Testing a 2-RDM bound against second-order perturbation theory: 8 electrons in 6 orbitals of N-methylformamide with its C3–O bond stretched to 1.40 Å

N-methylformamide (C₂H₅NO, SMILES CNC=O, with its heavy atoms numbered from the left), with its C3–O bond stretched from 1.21 to 1.40 Å. Its heavy atoms lie in the xy plane. Bond lengths in Å: N–C3 1.34. We keep 8 electrons in 6 localized RHF/6-31G orbitals, and freeze the other 24. Filled in the mean field: 1 = σ(C3–O), 2 = πz(C3–O), 3 = πz(N–C3), 4 = p(O). Empty: 5 = πz*(N–C3–O), 6 = σ*(C3–O).

H = Σ h_pq E_pq + ½ Σ (pq|rs)(E_pq E_rs − δ_qr E_ps), where E_pq = a_p†a_q + b_p†b_q, and a and b annihilate up and down electrons. Our bounds are for this finite model, defined by these rounded integrals, with h_pq = h_qp, (pq|rs) = (qp|rs) = (rs|pq) and all others zero. Repulsion integrals under 2 were replaced by their mean field. All energies are in millihartree.
h11 = −4522, h22 = −3805, h33 = −2643, h44 = −3940, h55 = −2998, h66 = −3485, h14 = −27, h16 = 472, h23 = −27, h25 = −404, h35 = 249, h46 = −20
(11|11) = 771, (11|22) = 576, (11|33) = 298, (11|44) = 591, (11|55) = 494, (11|66) = 703, (22|22) = 610, (22|33) = 253, (22|44) = 602, (22|55) = 428, (22|66) = 564, (33|33) = 583, (33|44) = 232, (33|55) = 396, (33|66) = 303, (44|44) = 736, (44|55) = 393, (44|66) = 585, (55|55) = 509, (55|66) = 496, (66|66) = 688
(12|12) = 52, (13|13) = 3, (14|14) = 45, (15|15) = 24, (16|16) = 189, (23|23) = 11, (24|24) = 30, (25|25) = 115, (26|26) = 28, (35|35) = 84, (36|36) = 4, (45|45) = 8, (46|46) = 28, (56|56) = 33
(11|16) = −51, (11|23) = 10, (11|25) = 46, (11|35) = −79, (11|46) = 3, (22|16) = −115, (22|23) = −14, (22|25) = 126, (22|35) = −63, (22|46) = 2, (33|14) = 12, (33|16) = 51, (33|23) = −5, (33|25) = −61, (33|35) = 102, (33|46) = 4, (44|16) = −165, (44|23) = −21, (44|25) = 149, (44|35) = −53, (44|46) = 3, (55|16) = 46, (55|23) = 21, (55|25) = −37, (55|35) = −47, (55|46) = 2, (66|16) = −60, (66|23) = 7, (66|25) = 52, (66|35) = −77, (66|46) = 3
(12|13) = 5, (12|15) = −6, (12|26) = −14, (12|36) = 10, (12|56) = −34, (13|15) = −8, (13|26) = 6, (13|36) = 3, (13|56) = −8, (14|35) = 4, (14|46) = −27, (15|26) = −21, (15|36) = −7, (15|56) = 16, (16|23) = 29, (16|25) = −115, (16|35) = −11, (23|25) = −28, (23|35) = −19, (24|34) = −3, (24|45) = 14, (25|35) = 2, (26|36) = 2, (34|45) = −2, (36|56) = −11

To see why a bound on the energy E of the lowest singlet is loose, we weaken the correlation. Let F = Σ ε_p n_p, where ε is the diagonal of the Fock matrix, and replace H by F + λ(H − F). Does the bound get the energy right to second order in λ, and which conditions make it do so? The variational 2-RDM (two-electron reduced density matrix) lower bound, or bootstrap, is a semidefinite program. Its unknowns are the one- and two-body moments (expectation values), and it minimizes ⟨H⟩ under conditions that the true state meets. The moments that it finds, the minimizer, need not be those of any state. They can be taken real, and averaged over spin rotations and the changes of orbitals' signs that leave H unchanged. We start with the sum rules ⟨N⟩ = 8, ⟨E_pq N⟩ = 8⟨E_pq⟩ and ⟨S²⟩ = 0, and with ⟨O†O⟩ ≥ 0 for every O that removes two electrons (the P condition), adds two (Q) or moves one (G). At each step we try further conditions, shortlist them by their results, and from that list keep the cheapest that gains at least two thirds as much as the best, as λ → 0 when we aim at weak coupling and otherwise at λ = 1.

For orbital 1, say, n1 = E11, m1 = 2 − n1, S1 is its spin, and z1, s1 and d1 project on zero, single and double occupation. A configuration lists the number of electrons in each orbital. The upper bound comes from a trial state, here the lowest singlet eigenvector, at −17260.487. Its main configurations, with their weights rounded down, are 222200 93.7%, 202220 1.9%, 112211 1.5%, 212210 1.3%, 022202 0.61%, 220220 0.47%. Numbers are computed in floating point unless they are called proved. Proved bounds are rounded outwards. Unproved energies and gains can be off by 1 in their last digit, as we round them so that they add up. Working uses the printed numbers, an expectation value given without working uses the unrounded moments, and a 0 may be a small number rounded.

The ε_p = h_pp + Σ_i [2(pp|ii) − (pi|pi)], summed over filled i, are −921, −426, −508, −429, 193 and 576. The mean-field determinant has ⟨H⟩ = −17194.
Second-order perturbation theory lowers the energy by λ² times the sum over excitations of a squared matrix element divided by the rise in F. That is 4(21² − (−21)·(−115) + 115²)/2116 ≈ 21.27 for 12→56, 189²/2994 ≈ 11.93 for 11→66, 115²/1238 ≈ 10.68 for 22→55, 84²/1402 ≈ 5.03 for 33→55, 28²/2004 ≈ 0.39 for 22→66, 28²/2010 ≈ 0.39 for 44→66, 24²/2228 ≈ 0.26 for 11→55, 4(7² − (−7)·(−11) + 11²)/2198 ≈ 0.17 for 13→56 and 0.08 for the rest, which add up to 50.20.

At λ = 1, ½ and ¼, the lowest singlet's energy less the determinant's, divided by λ², is −66.487, −55.744 and −52.552. The gaps that P, Q and G leave, divided by λ², are 2.392, 0.830 and 0.582. Their limit as λ → 0 comes from another semidefinite program, for the first- and second-order changes in the moments, and is 0.543. It isn't zero, so P, Q and G get even the second-order energy wrong.

Step 1. We aim at weak coupling, and look at λ = ¼, with the lowest eigenvector there as the trial state. We show a few of the moments, rounded, in units of 10⁻⁶. We mostly pick ones that differ a lot from the trial state's, or that a test below depends on.
moment | meaning | trial state | minimizer
d6 | σ*(C3–O) doubly occupied | 309 | 327
z1 | σ(C3–O) empty | 287 | 311
z2 | πz(C3–O) empty | 606 | 634
m1n5 | holes in σ(C3–O) times electrons in πz*(N–C3–O) | 719 | 899
n5n6 | electrons in πz*(N–C3–O) times electrons in σ*(C3–O) | 687 | 903
S2·S6 | spin correlation of πz(C3–O) and σ*(C3–O) | 100 | 113
E53² | a pair from πz(N–C3) to πz*(N–C3–O) | −31523 | −32900
Against the trial state, the minimizer changes the terms of H that move no electrons by +0.043. Among the others, it saves most on moving a pair from πz(N–C3) to πz*(N–C3–O) (−0.029), then a pair from σ(C3–O) to πz*(N–C3–O) (−0.026), then two electrons from σ(C3–O) and πz(C3–O) to πz*(N–C3–O) and σ*(C3–O) (−0.024).

To leading order, a double excitation's probability is the square of its amplitude, the moment that moves two electrons from given filled to given empty spin orbitals. So the sum of those squares, divided by half the number of excited electrons, should be at most 1 to that order. It is 0.990 in the trial state and 1.004 in the minimizer, which gets more amplitude than it pays for in excited electrons.

To find the numbered tests, we scan thousands of simple inequalities at the minimizer, and pick a few that it breaks, favouring short ones with a large estimated gain.

(1) An odd number of electrons in πz*(N–C3–O) leaves a net spin. With Y = n5 − 1 and T = 2 S1 + S5 + 2 S6, Y + 2Tz is odd, so its square is at least 1, and averaging over rotations gives 3Y² + 4T² ≥ 3.
⟨Y²⟩ = ⟨1 − n5 + 2 d5⟩ = 1000000 − 2441 + 2(877) = 999313
⟨T²⟩ = ⟨3 s1 + ¾ s5 + 3 s6 + 4 S1·S5 + 8 S1·S6 + 4 S5·S6⟩ = 3(638) + ¾(687) + 3(662) + 4(116) + 8(−485) + 4(−135) ≈ 459
⟨3Y² + 4T² − 3⟩ = 3(999313) + 4(459) − 3000000 = −225, which is impossible. The trial state gives 461.

(2) W = 5 S2·S5 − 3 S2·S6 vanishes unless πz(C3–O) has an unpaired electron. If only orbital 5 has one too, W ≥ −15/4, and if only 6 has, W ≥ −¾. If both have, W is ½ in the quartet and −4 or 3 in the doublets. So W ≥ −4 s2.
⟨4 s2 + 5 S2·S5 − 3 S2·S6⟩ = 4(637) + 5(−494) − 3(113) = −261, which is impossible. The trial state gives 8.1.

Erdahl's T1 condition is ⟨O†O + OO†⟩ ≥ 0 for any sum O of products of three annihilators. The three-body terms cancel. T2 is like T1, but for products of a creator followed by two annihilators. T2′ extends T2 by letting each of its two squares add its own single annihilators, on any of the same orbitals, to O. Braces limit O to some orbitals. Three sets in braces give the orbitals for each of O's three factors. Doublet or quartet limits O to that spin. We can ask that a few orbitals have a positive reduced density matrix, with only the electron numbers and spins that the other orbitals can complete. Its higher moments are new unknowns, shared with any other condition on those orbitals.
A condition's cost is its number of Lagrange multipliers: one for an equation or inequality, and r(r + 1)/2 for each spin block with r rows, which makes 2034 for P, Q and G.
Several candidates are chosen in advance, with each factor on all the filled or all the empty orbitals. They include two blocks of T2′ that we already expect, together, to get the second order right. To search for good orbitals for another condition, we estimate the gains of many choices at the λ that we look at, solve with up to three of the most promising, and list the best at that λ. Other candidates may just take the orbitals of a numbered test. In all we solve with 17 conditions, and list 13.
condition | cost | gap/λ² at 1 | at ½ | at ¼ | as λ → 0
density matrix of {1,5,6} | 91 | 1.939 | 0.619 | 0.382 | 0.304
(2) for every choice of orbitals | 120 | 2.327 | 0.808 | 0.566 | 0.529
T1 on {1,2,3,4}{5,6}{5,6} | 146 | 2.383 | 0.825 | 0.553 | 0.494
quartet T1 | 210 | 2.392 | 0.830 | 0.582 | 0.543
T2′ on {1,2,3,4}†{5,6}{5,6} | 416 | 2.372 | 0.766 | 0.436 | 0.315
T1 on {1,2,3,4}{1,2,3,4}{5,6} | 606 | 2.385 | 0.828 | 0.570 | 0.503
T2 on {5,6}†{1,2,3,4}{1,2,3,4} | 606 | 2.392 | 0.830 | 0.582 | 0.543
T2′ on {1,2,6} | 606 | 2.245 | 0.731 | 0.474 | 0.413
T2′ on {1,2,3}†{1,2}{5,6} | 673 | 2.088 | 0.568 | 0.290 | 0.196
T2 on {1,2,6}†{2,6}{1,2,5,6} | 786 | 1.802 | 0.547 | 0.311 | 0.245
T2′ on {5,6}†{1,2,3,4}{1,2,3,4} | 1068 | 2.392 | 0.812 | 0.462 | 0.261
T2′ on {1,2,3,4}†{5,6}{5,6} plus T2′ on {5,6}†{1,2,3,4}{1,2,3,4} | 1484 | 2.372 | 0.737 | 0.348 | 0.000
doublet T1 | 2485 | 1.440 | 0.476 | 0.296 | 0.255
The cheapest that gets the second order right, to these digits, is T2′ on {1,2,3,4}†{5,6}{5,6} plus T2′ on {5,6}†{1,2,3,4}{1,2,3,4}. We keep T2′ on {1,2,3,4}†{5,6}{5,6} plus T2′ on {5,6}†{1,2,3,4}{1,2,3,4}.

Step 2. We aim at full strength, and look at λ = 1. The unit is now 10⁻⁴.
moment | meaning | trial state | minimizer
m1n6 | holes in σ(C3–O) times electrons in σ*(C3–O) | 428 | 478
n5n6 | electrons in πz*(N–C3–O) times electrons in σ*(C3–O) | 187 | 275
S2·S3 | spin correlation of πz(C3–O) and πz(N–C3) | −3 | −8
S5·S6 | spin correlation of πz*(N–C3–O) and σ*(C3–O) | −52 | −79
E51E62 | electrons from σ(C3–O) to πz*(N–C3–O) and from πz(C3–O) to σ*(C3–O) | −405 | −270
Against the trial state, the minimizer changes the terms of H that move no electrons by +5.28. Among the others, it saves most on moving two electrons from σ(C3–O) and πz(C3–O) to πz*(N–C3–O) and σ*(C3–O) (−3.19), then an electron from πz(C3–O) to πz*(N–C3–O) (−1.40), then a pair from σ(C3–O) to σ*(C3–O) (−1.27).

(3) X = n6 − m1, the electrons in σ(C3–O) and σ*(C3–O) less 2, takes integer values, so X² ≥ X.
⟨X⟩ = ⟨n6 − m1⟩ = 352 − 321 = 31
⟨X²⟩ = ⟨m1 + n6 + 2 z1 + 2 d6 − 2 m1n6⟩ = 321 + 352 + 2(71) + 2(81) − 2(478) = 21
⟨½X(X − 1)⟩ = ½(21) − ½(31) = −5, which is impossible. The trial state gives 12.2. Mixing in 5/17.2 ≈ 29% of the trial state would repair it, so alone it can close at most that much of the gap.

(4) An odd number of electrons in πz(C3–O) leaves a net spin. With Y = m2 − 1 and T = S2 + 2 S3, Y + 2Tz is odd, so 3Y² + 4T² ≥ 3.
⟨Y²⟩ = ⟨1 − m2 + 2 z2⟩ = 10000 − 766 + 2(230) = 9694
⟨T²⟩ = ⟨¾ s2 + 3 s3 + 4 S2·S3⟩ = ¾(305) + 3(5) + 4(−8) ≈ 212
⟨3Y² + 4T² − 3⟩ = 3(9694) + 4(212) − 30000 = −70, which is impossible. The trial state gives 7.7.

We solve with 9 conditions, and list 7.
condition | cost | gap/λ² at 1 | at ½ | at ¼ | as λ → 0
(3) alone | 1 | 2.360 | 0.737 | 0.348 | 0.000
density matrix of {2,3} | 15 | 2.326 | 0.731 | 0.347 | 0.000
quartet T1 | 210 | 2.372 | 0.737 | 0.348 | 0.000
T1 on {1,2,3,4}{1,2,3,4}{5,6} | 606 | 2.362 | 0.731 | 0.347 | 0.000
T2 on {5,6}†{1,2,3,4}{5,6} | 664 | 2.281 | 0.651 | 0.297 | 0.000
T2′ on {1,2,3,5,6}†{2,6}{5,6} | 1155 | 1.563 | 0.556 | 0.254 | 0.000
quartet T2 on {1,2,3,5,6} | 1275 | 0.923 | 0.179 | 0.046 | 0.000
We keep quartet T2 on {1,2,3,5,6}.

In one more step we find no promising test that differs much from the earlier ones. We solve with 9 conditions, but the one that we would keep narrows the gap at λ = 1 by only 4%. We stop without it.

At λ = 1 the gap is now 0.923, and the error in the second-order energy has gone from 0.543 to 0.000. Leaving out each addition in turn would lose 0.000 and 1.449 at λ = 1. For comparison, P, Q and G would leave 1.440 with all of T1 at a cost of 2695, or 0.169 with all of T2′ at a cost of 30201.

For the conditions that we kept, the Lagrange multipliers write H as a constant plus terms with nonnegative expectation values (a sum-of-squares certificate, too long to print). Rounding them and the trial state, checking in exact arithmetic and rounding the result outwards proves −17261.410 ≤ E ≤ −17260.486.
Evaluating the certificate in the trial state shows where the remaining gap is, rounded so as to add up: 0.029 in P, 0.134 in Q, 0.640 in G and 0.120 in quartet T2 on {1,2,3,5,6}. The other condition has under 0.001.